Two-electron density-matrix bounds for HBCH with C–H2 at 1.8 Å, (7e, 8o)

The model geometry is linear, with these bond lengths in Å: B–C 1.36; B–H1 1.19; C–H2 1.08. From there C–H2 is set to 1.8 Å, the pieces moving rigidly. H is the Coulomb Hamiltonian of 7 electrons in the 8 natural orbitals of a ²B₁ CASSCF/def2-SVP solution, with 3 inner orbitals (3 a₁) kept full. This finite model is defined by its integrals in double precision, and its lower bounds say nothing about the continuum.

Orbitals (C2v labels; main atomic weights):
1 (a₁): σ(B–C); C 2s 41%, B 2p 28%, B 2s 16%
2 (b₂): π(B–C); C 2p 60%, B 2p 40%
3 (a₁): σ(C–H2); H2 1s 44%, C 2p 39%
4 (b₁): π(B–C); C 2p 69%, B 2p 31%
5 (a₁): σ*(C–H2); H2 1s 55%, C 2p 25%
6 (b₂): π*(B–C); B 2p 58%, C 2p 39%
7 (b₁): π*(B–C); B 2p 63%, C 2p 30%
8 (a₁): σ*(B–C); B 2s 41%, C 2s 21%, C 2p 20%

The determinant Φ with occupations |22210000⟩ and unpaired spins up lies at −63.3980 hartree. E is H's lowest doublet eigenvalue, in millihartree (mEh) from there, and −E will be called the correlation energy. How closely does each positivity condition bound E, and what does it forbid?

Energy bounds are rounded outwards (lower ones down, upper ones up). The gaps and percentages that follow come from the printed numbers, and are rounded down where marked ≥.

⟨H⟩ is linear in the one- and two-electron density matrices (the moments), so its minimum under conditions that every state obeys is a lower bound, here certified in interval arithmetic. The minimizing moments are called the optimum. With annihilators a, occupations n = a†a and their total N, ⟨B†B⟩ ≥ 0 for any linear combination B of monomials aa (D), a†a† (Q) or a†a (G). For aaa (T1) or a†aa (T2), the three-electron terms cancel in ⟨B†B + BB†⟩ ≥ 0. With S_z = S = 1/2, the sum rules are ⟨X(N↑ − 4)⟩ = ⟨X(N↓ − 3)⟩ = ⟨XS₊⟩ = 0 for X = 1 or a†a. They fix 6 ↑↑, 12 ↑↓ and 3 ↓↓ electron pairs, and 6, 20 and 10 hole pairs. The 876 distinct moments fill blocks of these sizes.
operators | A₁ | A₂ | B₁ | B₂
D, Q, ΔS_z = 0 | 24 | 8 | 16 | 16
D, Q, ΔS_z = ±1 | 8 | 4 | 8 | 8
G, ΔS_z = 0 | 48 | 16 | 32 | 32
G, ΔS_z = ±1 | 24 | 8 | 16 | 16
T1, ΔS_z = ±1/2 | 64 | 48 | 56 | 56
T1, ΔS_z = ±3/2 | 12 | 16 | 14 | 14
T2, ΔS_z = ±1/2 | 224 | 144 | 184 | 184
T2, ΔS_z = ±3/2 | 64 | 48 | 56 | 56

H couples Φ by V = 172 mEh to a function with occupations |22012000⟩ that lies Δ = 590 above it, so those two alone reach about Δ/2 − √(V² + Δ²/4) = −46. Full CI (588 ²B₁ functions) gives a state Ψ with the leading weights |22210000⟩ 0.864, |22012000⟩ 0.060, |20210200⟩ 0.016, |22111000⟩ 0.015, |21200110⟩ 0.011, |21111100⟩ 0.0059 and occupations 1.979, 1.931, 1.843, 0.983, 0.158, 0.067, 0.022, 0.017. Another doublet lies only about 2.9 mEh higher, so an optimum may resemble a mixture of states more than Ψ. Ψ proves E ≤ −128.460 and is numerically exact, so a lower bound's gap to that is its own slack. Among cheaper upper bounds, CISD (78 functions) gives −117.7, CISDT (248 functions) gives −119.7 and CISDTQ (460 functions) gives −128.16, with excitations counted by orbital occupations.

In the ladder, Pauli caps each spin orbital at one electron. An eigenvalue is the least value of a condition's mean square over B with coefficients of norm 1, and the last column has those below −10⁻⁵ of the next two conditions, at each optimum.
conditions | E ≥ | gap | gap over −E | seconds | eigenvalues
D | −2905 | 2776.54 | 2161% | 0.4 | Q −2.4, G −8.6
D+Pauli | −1889 | 1760.54 | 1370% | 0.4 | Q −1.0, G −4.3
DQ | −733 | 604.54 | 471% | 0.5 | G −1.8, T1 −0.39
DG | −158.4 | 29.94 | 23% | 0.9 | Q −0.054, T1 −0.057
DQG | −154.0 | 25.54 | 20% | 1.0 | T1 −0.023, T2 −0.032
DQG+T1 | −141.06 | 12.60 | 9.8% | 1.3 | T2 −0.0090
DQG+T2 | −129.818 | 1.358 | 1.1% | 8.1 | T1 −0.0028
DQG+T1+T2 | −129.708 | 1.248 | 0.97% | 9.3 | –

D alone lets orbital 1 [σ(B–C)] hold 3.32 electrons, and Pauli closes 37% of the D gap.

The D+Pauli optimum violates Q, for example on orbital 3 [σ(C–H2)]. For B = a†₃↑a†₃↓, B†B = (1−n₃↑)(1−n₃↓) = 1 − n₃↑ − n₃↓ + n₃↑n₃↓ has the mean 0.064 in Ψ, but −0.729 in that optimum. In all, Q closes 66% of the D+Pauli gap. Imposing this inequality alone gives E ≥ −1788, or 8.7% of the gain from Q.

The DQ optimum violates G, for example on orbitals 2, 4 [π(B–C)] and 6, 7 [π*(B–C)]. Take B₁ = a†₂↑a₄↑ and B₂ = a†₇↑a₆↑.
rounded mean of | Ψ | DQ
B₁†B₁ = (1−n₂↑)n₄↑ = n₄↑ − n₂↑n₄↑ | 0.027 | 0.133
B₂†B₂ = n₆↑(1−n₇↑) = n₆↑ − n₆↑n₇↑ | 0.029 | 0.129
B₁†B₂ = a†₄↑a₂↑a†₇↑a₆↑ = a†₄↑a†₇↑a₆↑a₂↑ | 0.000 | 0.590
In the last column the cross term's size exceeds the Cauchy–Schwarz limit √(0.133×0.129) = 0.131. For B = B₁ − B₂, ⟨B†B⟩ = 0.133 + 0.129 − 2×0.590 = −0.918, against 0.056 in Ψ. In all, G closes 96% of the DQ gap. Imposing this 2×2 block alone gives E ≥ −727, or 1.0% of the gain from G. All of G on these 4 orbitals gives E ≥ −606, or 22% of that gain.

The DG optimum violates Q, for example on orbitals 2 [π(B–C)], 3 [σ(C–H2)], 4 [π(B–C)] and 5 [σ*(C–H2)]. Take B₁ = a†₂↑a†₂↓, B₂ = a†₄↑a†₄↓ and B₃ = a†₃↑a†₅↓.
rounded mean of | Ψ | DG
B₁†B₁ = (1−n₂↑)(1−n₂↓) = 1 − n₂↑ − n₂↓ + n₂↑n₂↓ | 0.020 | 0.022
B₂†B₂ = (1−n₄↑)(1−n₄↓) = 1 − n₄↑ − n₄↓ + n₄↑n₄↓ | 0.019 | 0.016
B₃†B₃ = (1−n₃↑)(1−n₅↓) = 1 − n₃↑ − n₅↓ + n₃↑n₅↓ | 0.007 | 0.004
B₁†B₂ = a₂↓a₂↑a†₄↑a†₄↓ = a†₄↑a†₄↓a₂↓a₂↑ | 0.000 | −0.020
B₁†B₃ = a₂↓a₂↑a†₃↑a†₅↓ = a†₃↑a†₅↓a₂↓a₂↑ | −0.001 | 0.009
B₂†B₃ = a₄↓a₄↑a†₃↑a†₅↓ = a†₃↑a†₅↓a₄↓a₄↑ | 0.001 | 0.011
For B = B₁ + B₂ − B₃, the last column gives ⟨B†B⟩ = 0.022 + 0.016 + 0.004 − 2×0.020 − 2×0.009 − 2×0.011 = −0.038, against 0.046 in Ψ. In all, Q closes 15% of the DG gap. Imposing this 3×3 block alone gains next to nothing. All of Q on these 4 orbitals gives E ≥ −157.5, or 20% of the gain from Q.

The DQG optimum violates T1, for example on orbitals 2 [π(B–C)], 3 [σ(C–H2)], 4 [π(B–C)] and 5 [σ*(C–H2)]. Take B₁ = a₅↓a₄↑a₂↓ and B₂ = a₄↓a₃↑a₂↓ (braces are anticommutators).
rounded mean of | Ψ | DQG
{B₁†, B₁} = n₂↓n₄↑n₅↓ + (1−n₂↓)(1−n₄↑)(1−n₅↓) = 1 − n₂↓ − n₄↑ − n₅↓ + n₂↓n₄↑ + n₂↓n₅↓ + n₄↑n₅↓ | 0.075 | 0.054
{B₂†, B₂} = n₂↓n₃↑n₄↓ + (1−n₂↓)(1−n₃↑)(1−n₄↓) | 0.017 | −0.001
{B₁†, B₂} = [n₂↓ + (1−n₂↓)]a†₄↑a†₅↓a₄↓a₃↑ = a†₄↑a†₅↓a₄↓a₃↑ | 0.027 | 0.025
The last column's −0.001 for B₂ is already impossible, and the cross term makes it worse. For B = B₁ − 2B₂, ⟨B†B + BB†⟩ = 0.054 − 4×0.001 − 4×0.025 = −0.050, against 0.035 in Ψ. In all, T1 closes 51% of the DQG gap. Imposing this 2×2 block alone gains next to nothing. All of T1 on these 4 orbitals gives E ≥ −153.4, or 4.6% of the gain from T1.

The DQG optimum violates T2, for example on orbitals 2, 4 [π(B–C)] and 5 [σ*(C–H2)]. For B = a†₅↑a₄↓a₂↓, {B†, B} = n₂↓n₄↓(1−n₅↑) + (1−n₂↓)(1−n₄↓)n₅↑ = n₅↑ + n₂↓n₄↓ − n₂↓n₅↑ − n₄↓n₅↑ has the mean 0.007 in Ψ, but −0.008 in that optimum. In all, T2 closes 95% of the DQG gap. Imposing this inequality alone gains next to nothing. All of T2 on these 3 orbitals gains next to nothing.

The DQG+T1 optimum violates T2, for example on orbitals 2, 4 [π(B–C)], 6, 7 [π*(B–C)] and 8 [σ*(B–C)]. Take B₁ = a†₆↓a₄↑a₂↑, B₂ = a†₆↓a₇↑a₆↑ and B₃ = a†₈↓a₈↑a₇↑, with {B₁†, B₃} = 0.
rounded mean of | Ψ | DQG+T1
{B₁†, B₁} = n₂↑n₄↑(1−n₆↓) + (1−n₂↑)(1−n₄↑)n₆↓ = n₆↓ + n₂↑n₄↑ − n₂↑n₆↓ − n₄↑n₆↓ | 0.9374 | 0.9308
{B₂†, B₂} = n₆↑(1−n₆↓)n₇↑ + (1−n₆↑)n₆↓(1−n₇↑) | 0.0112 | 0.0054
{B₃†, B₃} = n₇↑n₈↑(1−n₈↓) + (1−n₇↑)(1−n₈↑)n₈↓ | 0.0049 | 0.0026
{B₁†, B₂} = [(1−n₆↓) + n₆↓]a†₂↑a†₄↑a₇↑a₆↑ = a†₂↑a†₄↑a₇↑a₆↑ | −0.0588 | −0.0632
{B₂†, B₃} = −[n₇↑ + (1−n₇↑)]a†₆↑a†₈↓a₈↑a₆↓ = −a†₆↑a†₈↓a₈↑a₆↓ | 0.0023 | 0.0025
For B = B₁ + 12B₂ − 9B₃, the last column gives ⟨B†B + BB†⟩ = 0.9308 + 144×0.0054 + 81×0.0026 − 24×0.0632 − 216×0.0025 = −0.1378, against 1.0391 in Ψ. In all, T2 closes 90% of the DQG+T1 gap. Imposing this 3×3 block alone gains next to nothing. All of T2 on these 5 orbitals gives E ≥ −140.66, or 3.5% of the gain from T2.

The optima's moments, here and above, are uncertified. In this selection, n with no arrow counts both spins, and S is an orbital's spin.
rounded mean of | Ψ | DQG+T1+T2 | DQG+T1 | DQG | DQ
n₁ | 1.979 | 1.977 | 1.971 | 1.965 | 1.359
n₂ | 1.931 | 1.847 | 1.581 | 1.539 | 1.058
n₃ | 1.843 | 1.840 | 1.826 | 1.825 | 1.300
n₄ | 0.983 | 1.061 | 1.318 | 1.351 | 1.046
n₅ | 0.158 | 0.162 | 0.181 | 0.183 | 0.663
n₆ | 0.067 | 0.067 | 0.060 | 0.064 | 0.611
n₇ | 0.022 | 0.028 | 0.044 | 0.051 | 0.592
n₈ | 0.017 | 0.018 | 0.019 | 0.023 | 0.372
a†₅↑a†₅↓a₃↓a₃↑ | −0.239 | −0.239 | −0.243 | −0.248 | −0.087
a†₆↑a†₆↓a₂↓a₂↑ | −0.133 | −0.124 | −0.096 | −0.093 | −0.348
a†₈↑a†₈↓a₁↓a₁↑ | −0.042 | −0.043 | −0.055 | −0.066 | −0.073
S₂·S₆ | −0.011 | −0.009 | −0.006 | −0.005 | 0.398
S₃·S₄ | −0.009 | −0.009 | −0.010 | −0.008 | 0.000

So −129.708 ≤ E ≤ −128.460. CISD provably holds at least 117.7/154.0 ≥ 76.4% of the correlation energy by DQG, and 117.7/129.708 ≥ 90.7% by DQG+T1+T2.